O(3) quantum rotors on the stacked triangular lattice

Each site of the infinite stacked triangular lattice (triangular layers directly above one another) has a unit vector n with 3 components, whose squared angular momentum L² has levels l(l + 1). A site has 6 in-plane bonds and 2 interlayer bonds.
H = ½ Σ L_i² − 3 Σ_in-plane n_i·n_j − (3/2) Σ_interlayer n_i·n_j.
Bound the ground-state energy per site, e.

Bounds are rounded outwards (lower ones down, upper ones up). Gaps come from the printed bounds.

Write the coupling as −(21/2)n·γn, where the matrix γ has 1/7 on in-plane bonds and 1/14 on interlayer bonds. Then −1 ≤ γ ≤ 1, and dropping L² gives e ≥ −21/2. Next give each bond the share |γ_ij| of its ends' kinetic energy. Its ground state is rotation invariant, and there it is |γ_ij| times the pendulum L² − 21 cos θ, with cos θ = n_i·n_j, which is tridiagonal on the zonal harmonics C_l, since cos θ C_l = ((l + 1)C_(l+1) + l C_(l−1))/(2l + 1). Its off-diagonal entries are negative, so putting any positive numbers in place of the C_l bounds it by the least ratio of a row's value to its C_l. Successive ratios C_l/C_(l−1) = 0.715, 0.518, 0.383, 0.295, 0.285, 1, 1, … give at least −15.05. The shares add up to ½ per site, so e ≥ −7.525.

Completing a square gives L_i² ≥ div F_i − F_i² for any tangent field F_i. For a matrix B = b(γ), let F_i be the part of (Bn)_i tangent to the sphere, and s = n_i·(Bn)_i. Then L_i² ≥ 2(B_ii − s) + s² − (Bn)_i², and s² − 2s ≥ −1. What is left of H is a quadratic form in unit vectors, which its extreme eigenvalue bounds, so
e ≥ tr b − 1/2 − ½ max(b² + 21γ),
with the trace taken per site and the maximum over −1 ≤ γ ≤ 1. Closed walks, with steps u = 1/7 and v = 1/14, give tr γ² = 6u² + 2v² = 13/98, tr γ³ = 12u³ = 12/343, tr γ⁴ = 90u⁴ + 72u²v² + 6v⁴ = 867/19208, tr γ⁵ = 360u⁵ + 240u³v² = 60/2401 and tr γ⁶ = 2040u⁶ + 2700u⁴v² + 540u²v⁴ + 20v⁶ ≈ 0.0234, while tr γ = 0.
b = 3.51 − 2.99γ has tr b = 3.51 and b² + 21γ = 12.3201 + 0.0102γ + 8.9401γ² ≤ 21.271, so e ≥ −7.626.
b = 4.56 − 2.64γ − 1.79γ² has tr b ≈ 4.32255 and b² + 21γ = 20.7936 − 3.0768γ − 9.3552γ² + 9.4512γ³ + 3.2041γ⁴ ≤ 21.017, so e ≥ −6.686.
b = 4.58 − 2.36γ − 1.3γ² − 0.84γ³ has tr b ≈ 4.37816 and b² + 21γ = 20.9764 − 0.6176γ − 6.3384γ² − 1.5584γ³ + 5.6548γ⁴ + 2.184γ⁵ + 0.7056γ⁶ ≤ 21.007, so e ≥ −6.626.
The spherical model's b = √(21 − 21γ) has tr b ≥ 4.4778 by Gauss quadrature, so e ≥ −6.523, which is the spin-wave energy less 1/2.

From above, independent rotors with |ψ|² = exp(κ cos θ) have ⟨cos θ⟩ = m(κ) = coth κ − 1/κ and energy ¼κm − (21/2)m². At κ = 8.7, m = 0.88506 and e ≤ −6.299. If |ψ|² is the distribution of the directions of correlated Gaussian vectors, the bound is only −5.040.

The table collects the lower bounds, by the degree of b. Gaps to −6.299 are relative to the best trial state's zero-point energy, −6.299 + 21/2 = 4.201.
method | e ≥ | gap | seconds
single bonds | −7.525 | 29% | –
degree 1 | −7.626 | 32% | 0.004
degree 2 | −6.686 | 9.2% | 0.01
degree 3 | −6.626 | 7.8% | 0.01
degree 5 | −6.546 | 5.9% | 0.02
degree 8 | −6.527 | 5.4% | 0.1
square root | −6.523 | 5.3% | 0.1
So −6.523 ≤ e ≤ −6.299. Second-order perturbation theory gives −(3 × 9 + 9/4)/6 ≈ −4.875, above a trial state. Spin waves give −21/2 + 4.478 ≈ −6.02, above a trial state.

With N components, the coupling scaled as N(N − 1), and the better lower bound's gap relative to the size of the upper bound:
N | factor | e ≥ (bonds) | e ≥ (square root) | e ≤ | state | gap
2 | 1/3 | −2.600 | −2.333 | −2.238 | product | 4.2%
5 | 10/3 | −24.43 | −20.65 | −20.04 | product | 3.0%
9 | 12 | −86.59 | −71.96 | −70.06 | product | 2.7%
16 | 40 | −286.13 | −235.73 | −229.93 | product | 2.5%
32 | 496/3 | −1176.70 | −963.68 | −943.75 | Gaussian | 2.1%